Solvable potentials from below for a quadratic potential with a 1/r³ core in two dimensions

(a) A particle in two dimensions has H = −∇² + V with V = r²/2 + 1/r³ (ħ²/2m = 1). E₀ < E₁ < … are its levels among radial states. Bound the first levels from below, each by its own solvable potential, and enclose the spacing E₁ − E₀.
(b) E₀ < E₁ < … are its levels with angular momentum ℓ = 2. The rest is as in (a).

Bounds are rounded outwards (lower ones down, upper ones up). Percentages and bounds on E₁ − E₀ come from the rounded numbers as printed.

(a) Here ∇²ψ = ψ″ + ψ′/r, with weight r.

By the min–max principle, V ≥ V₀ + C everywhere puts each level at least C above the matching level of V₀. The best V₀ can differ for each n.

Level n = 0. The isotonic potential V₀ = 49r²/100 + 441/(400r²) has levels eₙ = (7/10)(4n + 41/10). Since
  r³(V − V₀ + 1/5) = r⁵/100 + r³/5 − 441r/400 + 1 = r(r − 4/3)²(r²/100 + 2r/75 + 19/75) + (424/675)(r − 5/4)² + 7r/400 + 1/54 ≥ 0
min–max gives E₀ ≥ 287/100 − 1/5 = 267/100.

Level n = 1. The isotonic potential V₀ = 49r²/100 + 121/(100r²) has levels eₙ = (7/10)(4n + 21/5). Since
  r³(V − V₀ + 7/25) = r⁵/100 + 7r³/25 − 121r/100 + 1 = (r − 1)²(r³/100 + r²/50 + 31r/100 + 7/25) + (8/25)(r − 3/2)² ≥ 0
min–max gives E₁ ≥ 287/50 − 7/25 = 273/50.

Level n = 2. The Kratzer potential V₀ = 9/r² − 77/(3r) has levels eₙ = −5929/(9(2n + 7)²). Since
  r³(V − V₀ − 95/8) = r⁵/2 − 95r³/8 + 77r²/3 − 9r + 1 = (r − 8/3)²[(841/324)(r − 27/116)² + r³/2 + 23r²/324] + 205r²/1728 + 37r/108 ≥ 0
min–max gives E₂ ≥ −49/9 + 95/8 = 463/72.

Upper bounds. The eigenvalues of H on any two-dimensional subspace, its Ritz values, lie above E₀ and E₁ in turn. Take φ = r^(7/2) e^(−5r/2) and the orthogonal χ = (r − 9/5)φ. Matrix elements are taken as (g, Hh) = ∫(g′h′ + Vgh). Averaging over the normalized φ², ⟨rⁿ⁺¹⟩/⟨rⁿ⟩ = (n + 9)/5, so ⟨1/r³⟩ = 125/336, ⟨1/r²⟩ = 25/56, ⟨1/r⟩ = 5/8, ⟨r⟩ = 9/5, ⟨r²⟩ = 18/5, ⟨r³⟩ = 198/25 and ⟨r⁴⟩ = 2376/125. Then
  (φ, Hφ) = ⟨r²/2 + 25/4 − 35/(2r) + 49/(4r²) + 1/r³⟩ = 9/5 + 25/4 − 175/16 + 175/32 + 125/336 = 9923/3360
  (φ, Hχ) = ⟨r³/2 − 9r²/10 + 25r/4 − 125/4 + 189/(4r) − 421/(20r²) − 9/(5r³)⟩ = 99/25 − 81/25 + 45/4 − 125/4 + 945/32 − 2105/224 − 75/112 = 129/700
  (χ, Hχ) = ⟨r⁴/2 − 9r³/5 + 787r²/100 − 45r + 225/2 − 562/(5r) + 3609/(100r²) + 81/(25r³)⟩ = 1188/125 − 1782/125 + 7083/250 − 81 + 225/2 − 281/4 + 3609/224 + 135/112 = 12023/5600
  ‖χ‖² = ⟨r² − 18r/5 + 81/25⟩ = 18/5 − 162/25 + 81/25 = 9/25
The Ritz values solve (E − 9923/3360)(E − 12023/2016) = 1849/19600, so E₀ ≤ 22471/5040 − √((15173/10080)² + 1849/19600) < 2.93 and E₁ ≤ 22471/5040 + √((15173/10080)² + 1849/19600) < 6.00.

So 2.67 ≤ E₀ ≤ 2.93 and 5.46 ≤ E₁ ≤ 6.00, which gives 2.53 ≤ E₁ − E₀ ≤ 3.33. Numerically (not certified) the levels are 2.885, 5.862 and 8.790, so the lower bounds 2.67, 5.46 and 6.43 miss by 7.2%, 14% and 79% of the first spacing.

(b) Writing ψ = r²e^(2iθ)f(r) makes f a radial function in 6 dimensions, with ∇²f = f″ + 5f′/r and weight r⁵.

Level n = 0. The Kratzer potential V₀ = 217/(36r²) − 121/(9r) has levels eₙ = −14641/(36(3n + 11)²). Since
  r³(V − V₀ − 73/10) = r⁵/2 − 73r³/10 + 121r²/9 − 217r/36 + 1 = (r − 2)²[(r − 1/3)²(r/2 + 11/5) + 2r²/15 + r/9] + 3r/20 + 1/45 ≥ 0
min–max gives E₀ ≥ −121/36 + 73/10 = 709/180.

Level n = 1. The Kratzer potential V₀ = 33/(4r²) − 20/r has levels eₙ = −100/(n + 4)². Since
  r³(V − V₀ − 157/16) = r⁵/2 − 157r³/16 + 20r² − 33r/4 + 1 = (r − 1/4)²[(r − 5/2)²(r/2 + 3/4) + 2(r − 291/128)² + 311/8192] + (1/16)(r − 57/64)² + 591/65536 ≥ 0
min–max gives E₁ ≥ −4 + 157/16 = 93/16.

Level n = 2. The Kratzer potential V₀ = 33/(4r²) − 28/r has levels eₙ = −196/(n + 4)². Since
  r³(V − V₀ − 38/3) = r⁵/2 − 38r³/3 + 28r² − 33r/4 + 1 = (r − 1/5)²[(1/2)r(r − 3)² + (16/5)(r − 1283/480)² + 6263/72000] + 717r/500 + 769/9375 ≥ 0
min–max gives E₂ ≥ −49/9 + 38/3 = 65/9.

Upper bounds. Take φ = r^(7/2) e^(−3r) and the orthogonal χ = (r − 13/6)φ. Averaging over the normalized φ², ⟨rⁿ⁺¹⟩/⟨rⁿ⟩ = (n + 13)/6, so ⟨1/r³⟩ = 9/55, ⟨1/r²⟩ = 3/11, ⟨1/r⟩ = 1/2, ⟨r⟩ = 13/6, ⟨r²⟩ = 91/18, ⟨r³⟩ = 455/36 and ⟨r⁴⟩ = 910/27. Then
  (φ, Hφ) = ⟨r²/2 + 9 − 21/r + 49/(4r²) + 1/r³⟩ = 91/36 + 9 − 21/2 + 147/44 + 9/55 = 4487/990
  (φ, Hχ) = ⟨r³/2 − 13r²/12 + 9r − 87/2 + 245/(4r) − 613/(24r²) − 13/(6r³)⟩ = 455/72 − 1183/216 + 39/2 − 87/2 + 245/8 − 613/88 − 39/110 = 437/2970
  (χ, Hχ) = ⟨r⁴/2 − 13r³/6 + 817r²/72 − 66r + 333/2 − 995/(6r) + 7657/(144r²) + 169/(36r³)⟩ = 455/27 − 5915/216 + 74347/1296 − 143 + 333/2 − 995/12 + 7657/528 + 169/220 = 95783/35640
  ‖χ‖² = ⟨r² − 13r/3 + 169/36⟩ = 91/18 − 169/18 + 169/36 = 13/36
The Ritz values solve (E − 4487/990)(E − 95783/12870) = 190969/3185325, so E₀ ≤ 77057/12870 − √((3121/2145)² + 190969/3185325) < 4.52 and E₁ ≤ 77057/12870 + √((3121/2145)² + 190969/3185325) < 7.47.

So 3.93 ≤ E₀ ≤ 4.52 and 5.81 ≤ E₁ ≤ 7.47, which gives 1.29 ≤ E₁ − E₀ ≤ 3.54. Numerically (not certified) the levels are 4.475, 7.350 and 10.216, so the lower bounds 3.93, 5.81 and 7.22 miss by 19%, 54% and 104% of the first spacing.